Exactly solvable pieces for the spin-3/2 Heisenberg model on a five-coordinated tetragonal net, J = (1, 2/3, −3/4)

Spins 3/2 sit on an infinite five-coordinated tetragonal net. Its 3D cell has eight sites (A1 to A8), and A7(1,1,1) is A7 shifted by (1,1,1) cells. Each cell's 20 bonds form three symmetry classes:
class 1, J₁ = 1: A1–A3, A1–A4, A2–A5, A2–A7, A3–A6, A4–A6, A5–A8, A7–A8 (making squares)
class 2, J₂ = 2/3: A1–A7(1,1,1), A2–A4(0,0,1), A3–A8(0,0,−1), A5–A6(−1,−1,−1) (making dimers)
class 3, J₃ = −3/4: A1–A2, A1–A8(0,1,0), A2–A6(−1,0,0), A3–A5(1,1,0), A3–A7(0,1,0), A4–A5(1,0,0), A4–A7, A6–A8(1,1,0) (making squares)
H = Σ J Sᵢ·Sⱼ counts each bond once, with ħ = 1. Bound the ground-state energy per site, e.

Decimal bounds are rounded outwards (lower ones down, upper ones up). Gaps and percentages come from the printed numbers.

Let cₖ be the mean of ⟨S·S⟩ over class k. The classes have 1, 1/2 and 1 bonds per site, so e = c₁ + (1/3)c₂ − (3/4)c₃. An operator inequality on a small piece, averaged over its symmetry copies, constrains c₁, c₂ and c₃ in any state. Minimizing e under such constraints gives a lower bound. A piece's sites are numbered as listed, and a sum of spins shares its letter with its quantum number.

Single bonds allow −15/4 ≤ c₁, c₂, c₃ ≤ 9/4, so e ≥ −107/16, with the optimum c = (−15/4, −15/4, 9/4).

Stars.
(a) On the two-arm star {A1, A3, A4}, K = S₂+S₃ and T = S₁+K give S₁·K = (1/2)T(T+1) − (1/2)K(K+1) − 15/8, with minimum −6 at (K, T) = (3, 3/2) (next −9/2 at (2, 1/2), then −7/2 at (3, 5/2)). Its two bonds of class 1 give 2c₁ ≥ −6, which the last optimum's −15/2 violates.
(b) On the three-arm star {A1, A3, A4, A7(1,1,1)}, K = S₂+S₃+S₄ and T = S₁+K give S₁·K = (1/2)T(T+1) − (1/2)K(K+1) − 15/8, with minimum −33/4 at (K, T) = (9/2, 3) (next −27/4 at (7/2, 2), then −21/4 at (5/2, 1)). Its bonds 1–2, 1–3 (class 1) and 1–4 (class 2) give 2c₁ + c₂ ≥ −33/4, which the last optimum's −45/4 violates.
By c₃ ≤ 9/4, (a) and (b), e = (3/4)(−c₃) + (1/6)(2c₁) + (1/3)(2c₁ + c₂) ≥ −27/16 − 1 − 11/4 = −87/16, now at c = (−3, −9/4, 9/4).

Complete multipartite pieces.
(c) On the square {A1, A6, A3, A4} (opposite corners first), K = S₁+S₂, L = S₃+S₄ and T = K+L give K·L = (1/2)T(T+1) − (1/2)L(L+1) − (1/2)K(K+1), with minimum −12 at (K, L, T) = (3, 3, 0) (next −11 at (3, 3, 1)). Its four bonds of class 1 give 4c₁ ≥ −12, which the last optimum's −12 just meets.
They gain nothing, as c = (−3, −9/4, 9/4) still satisfies all 3 inequalities kept for these pieces. The others are 2c₁ + 2c₃ ≥ −12, from equal weights on the square {A1, A7, A2, A4} (opposite corners first); and 4c₃ ≥ −12, from equal weights on the square {A1, A6(−1,0,0), A2, A8(0,1,0)} (opposite corners first).

Trial states give upper bounds.
Put A3, A4, A5 and A7 down and A1, A2, A6 and A8 up in every cell. Then 8 of 8, 4 of 4 and 0 of 8 bonds are antiparallel, so c = (−9/4, −9/4, 9/4) and e ≤ −75/16 = −4.6875.
On each antiparallel bond, with i up and j down, now apply exp(−2iθ SˣᵢSʸⱼ), and write s = sin θ, u = cos θ. These gates commute, and a partner of spin S shortens a site's mean spin by u^(2S). Summing 2S over a site's partners gives m = 9. With g = uᵐ⁻¹, a gated bond's ⟨S·S⟩ is multiplied by gᵢgⱼ + s(gᵢ + gⱼ), and any other's by u^(2S) for each partner that its ends don't share:
  c₁ = −(9/4)u¹⁶ − (9/2)su⁸
  c₂ = −(9/4)u¹⁶ − (9/2)su⁸
  c₃ = (9/4)u¹⁸
At s = 0.07, c ≈ (−2.4722, −2.4722, 2.1527) and e ≤ −4.9107.

Each row keeps the pieces above it, except in the last column. Gaps run from the exact fractions above to the −4.9107 of the gated state, relative to its magnitude.
pieces added | inequalities kept for these pieces (the strongest for each left side) | e ≥ | gap | e ≥ from these and single bonds
single bonds | 6 | −6.6875 | 36% | −6.6875
stars | 13 | −5.4375 | 11% | −5.4375
complete multipartite pieces | 3 | −5.4375 | 11% | −5.9375
The last column also rests on:
  for complete multipartite pieces, e = (1/3)c₂ + (3/4)(−c₃) + (1/4)(4c₁) ≥ −5/4 − 27/16 − 3 = −95/16
Of the inequalities kept in all rows together, eleven aren't printed above, as no bound in the table needs them.

So −5.4375 ≤ e ≤ −4.9107. The gated state leaves slack 0.0973 in c₃ ≤ 9/4, 1.0556 in (a) and 0.8334 in (b). Multiplied by 3/4, 1/6 and 1/3, that is 14%, 33% and 53% of the gap of 0.5268. With e ≤ −4.9107, single bonds and the lettered inequalities force −3.000 ≤ c₁ ≤ −1.973; c₂ ≤ −0.669; c₃ ≥ 1.547.

Varying J₂ alone needs no new inequality. The bound is then a broken line:
J₂ | optimal c | e ≥
0 to 1 | (−3, −9/4, 9/4) | −75/16 − (9/8)J₂
1 to 2 | (−9/4, −15/4, 9/4) | −63/16 − (15/8)J₂